Onsager's bound for 31 line charges in a round harmonic trap

31 classical line charges (or point vortices) move in a plane: 6 of kind A (charge q = 1, stiffness s = 1) and 25 of kind B (charge q = 1, stiffness s = 3). A pair at distance r has the energy −qq′ ln r, and the trap gives each particle qsρ²/2, where ρ is its distance from the centre. Enclose the lowest energy E₀.

Bounds are rounded outwards (lower ones down, upper ones up). Percentage gaps come from the printed bounds.

Onsager's idea is to smear each charge over a disc of radius a. By Newton's theorem that can only lower the repulsions, and it adds the self-energy q²(1/8 − ½ ln a). The result is a charged fluid, whose energy is convex in its density, so it can't lie below the fluid's equilibrium.

The fluid. A layer that encloses the charge y balances at ρ² = y/s, and adds (y/2)(1 − ln(y/s)) per unit charge, whose integral is y²(3/8 − ¼ ln(y/s)). Stiffer kinds lie inside, with empty gaps between them.
kind | y | ρ | energy
B | 0 to 25 | 0 to 2.887 | −96.92
A | 25 to 31 | 5 to 5.568 | −196.07
The total is −292.99.

Smearing also raises a particle's trap energy by (1/4)qsa². The two costs are least at a² = q/s, when the disc has the fluid's density, and then total q²(3/8 − ½ ln a). The table uses the unrounded a.
kind | a | cost each | cost in all
A | 1 | 0.375 | 2.25
B | 0.5774 | 0.64965 | 16.24
Subtracting 18.49 gives E₀ ≥ −311.48.

The best of 300 numerical descents gives −311.48 ≤ E₀ ≤ −309.28. Its particles lie at these ρ:
kind | fluid | crystal | 2a | median distance to the nearest particle of any kind
A | 5.00–5.57 | 6 at 5.24 | 2.00 | 2.89
B | 0.00–2.89 | 3 at 0.59–0.61, 8 at 1.37–1.58, 14 at 2.36–2.47 | 1.15 | 0.98

Overlapping discs account for 1.0% of the gap (uncertified, from unrounded values): 41 BB pairs within 1.15, the closest at 0.96. The rest is the smeared crystal's energy above the fluid's. Relative to Σq² = 31, the gap is 7.1%. Other shapes, each at its best size, do no better:
smearing | lower bound | gap
hollow rings | −312.98 | 12%
Gaussian clouds | −312.08 | 9.0%
discs of one radius, 0.619 | −312.06 | 9.0%